Diffusion coefficient of a lattice gas whose particles have two internal states

Each site of an infinite chain is empty (0) or holds one particle, in state X or Y. Strings of adjacent sites change at these rates, which add where two rules make the same change:
X0 ⇌ 0X: 4 both ways
Y0 ⇌ 0Y: 1 both ways
X0 ⇌ Y0: 1/2 forward, 1/4 back
0X ⇌ 0Y: 1/2 forward, 1/4 back
In equilibrium the sites are independent, and 0, X, Y have probabilities 1/4, 1/4, 1/2. Particles are conserved, so there is no gap: if nothing else is conserved, hydrodynamics predicts that a wave of small wave number k relaxes at the rate Dk². Bound the Green–Kubo coefficient D.

Bounds are rounded outwards (lower ones down, upper ones up). Percentages come from the printed bounds, and the one after “at least” is rounded down.

The density is 3/4, and the particle number's variance per site is χ = 3/16. By the Varadhan–Spohn formula, Dχ is the infimum of ΣPc(d + δG)². The sum is over the forward moves, of probability P, rate c and particle displacement d, and δG is the change in any weighted count G of local patterns. G = 0 gives Dχ ≤ (1/16)(4) + (1/8) = 3/8, so D ≤ 2.

Upper bounds. Let N count a pattern, with * for any site. Scaling one count optimally removes b²/A, where b = ΣPc·d·δG and A = ΣPc·δG². For G = N(XY) − N(YX), the flux Pc splits by (d, δG), apart from (0, 0), as (0, −1): 3/128, (0, 1): 3/128, (1, −2): 1/128, (1, −1): 3/64, (1, 0): 17/128, (1, 1): 1/8, (1, 2): 1/16. The distinct gains from a pattern of up to 3 sites that contains no 0, alone or less its mirror image:
G | b | A | D ≤
N(XY) | 3/32 | 23/128 | 1.740
N(XXY) | 3/128 | 23/512 | 1.935
N(XYY) | 3/64 | 23/256 | 1.870
N(XY) − N(YX) | 3/16 | 1/2 | 1.625
N(XXY) − N(YXX) | 3/64 | 101/1024 | 1.882
N(XYY) − N(YYX) | 3/32 | 55/256 | 1.782
Together, N(XY) − N(YX), N(X*Y) − N(Y*X) and N(XYY) − N(YYX) have A = [[256,−88,112], [−88,188,19], [112,19,110]]/512 and b = (3/16, 0, 3/32). The weights −A⁻¹b = (−0.532, −0.264, 0.151) remove b·A⁻¹b, and give D ≤ 1.544.

Lower bounds. Take other reversible rates a, of either sign, on the same moves, such that forward minus backward rates in a window equal h(window less its last site) − h(window less its first). Then ΣPa·δG = 0 for every G, and Cauchy–Schwarz gives Dχ ≥ (ΣPad)²/Σ(Pa²/c).
With each rule padded to 2 sites, take a = 14 for X0→0X (c = 4), 11 for Y0→0Y (c = 1), −2 for X0→Y0 (c = 1/2), 2 for 0X→0Y (c = 1/2). Here c counts only the rules as padded. Then h = 12[X] + 12[Y], where brackets test a pattern. So Dχ ≥ (9/4)²/(307/16), and D ≥ 432/307.
With each rule padded to 4 sites, take a = 21 for 0X00→00X0 (c = 4), 18 for 0X0X→00XX (c = 4), 18 for 0X0Y→00XY (c = 4), 18 for XX00→X0X0 (c = 4), 15 for XX0X→X0XX (c = 4), 15 for XX0Y→X0XY (c = 4), 18 for YX00→Y0X0 (c = 4), 15 for YX0X→Y0XX (c = 4), 15 for YX0Y→Y0XY (c = 4), 12 for 0Y00→00Y0 (c = 1), 12 for 0Y0X→00YX (c = 1), 12 for 0Y0Y→00YY (c = 1), 12 for XY00→X0Y0 (c = 1), 12 for XY0X→X0YX (c = 1), 12 for XY0Y→X0YY (c = 1), 12 for YY00→Y0Y0 (c = 1), 12 for YY0X→Y0YX (c = 1), 12 for YY0Y→Y0YY (c = 1), −2 for 0X00→0Y00 (c = 1/2), −4 for XX00→XY00 (c = 1/2), −2 for XX0X→XY0X (c = 1/2), −2 for XX0Y→XY0Y (c = 1/2), −4 for YX00→YY00 (c = 1/2), −2 for YX0X→YY0X (c = 1/2), −2 for YX0Y→YY0Y (c = 1/2), 2 for 00X0→00Y0 (c = 1/2), 4 for 00XX→00YX (c = 1/2), 4 for 00XY→00YY (c = 1/2), 2 for X0XX→X0YX (c = 1/2), 2 for X0XY→X0YY (c = 1/2), 2 for Y0XX→Y0YX (c = 1/2), 2 for Y0XY→Y0YY (c = 1/2), and otherwise 0. Here c counts only the rules as padded. Then h = 19[*X*] − 5[*XX] − 5[*XY] + 13[*Y*] + [*YX] + [*YY] + [X*X] + [X*Y] − 5[XX*] + 4[XXX] + 4[XXY] + [XY*] − 2[XYX] − 2[XYY] + [Y*X] + [Y*Y] − 5[YX*] + 4[YXX] + 4[YXY] + [YY*] − 2[YYX] − 2[YYY]. So Dχ ≥ (81/32)²/(12125/512), and D ≥ 1.442.

Optimizing over all patterns, or all such rates, within a window:
sites | independent choices of a | D ≥ | D ≤ | seconds
2 | 2 | 1.4074 | 1.625 | <0.01
3 | 4 | 1.4074 | 1.544 | 0.01
4 | 13 | 1.444 | 1.515 | 0.06
5 | 35 | 1.445 | 1.504 | 0.6
6 | 110 | 1.465 | – | 0.7

So 1.465 ≤ D ≤ 1.504, a width of 2.6% of the upper bound. The uncorrelated estimate G = 0 is too high by at least 32%. With the same rates at other densities (a on 5 sites, G on 4):
density | bound from G = 0 | D ≥ | D ≤
1/4 | 2.000 | 1.647 | 1.753
1/2 | 2.000 | 1.512 | 1.607
9/10 | 2.000 | 1.420 | 1.476
27/28 | 2.000 | 1.411 | 1.461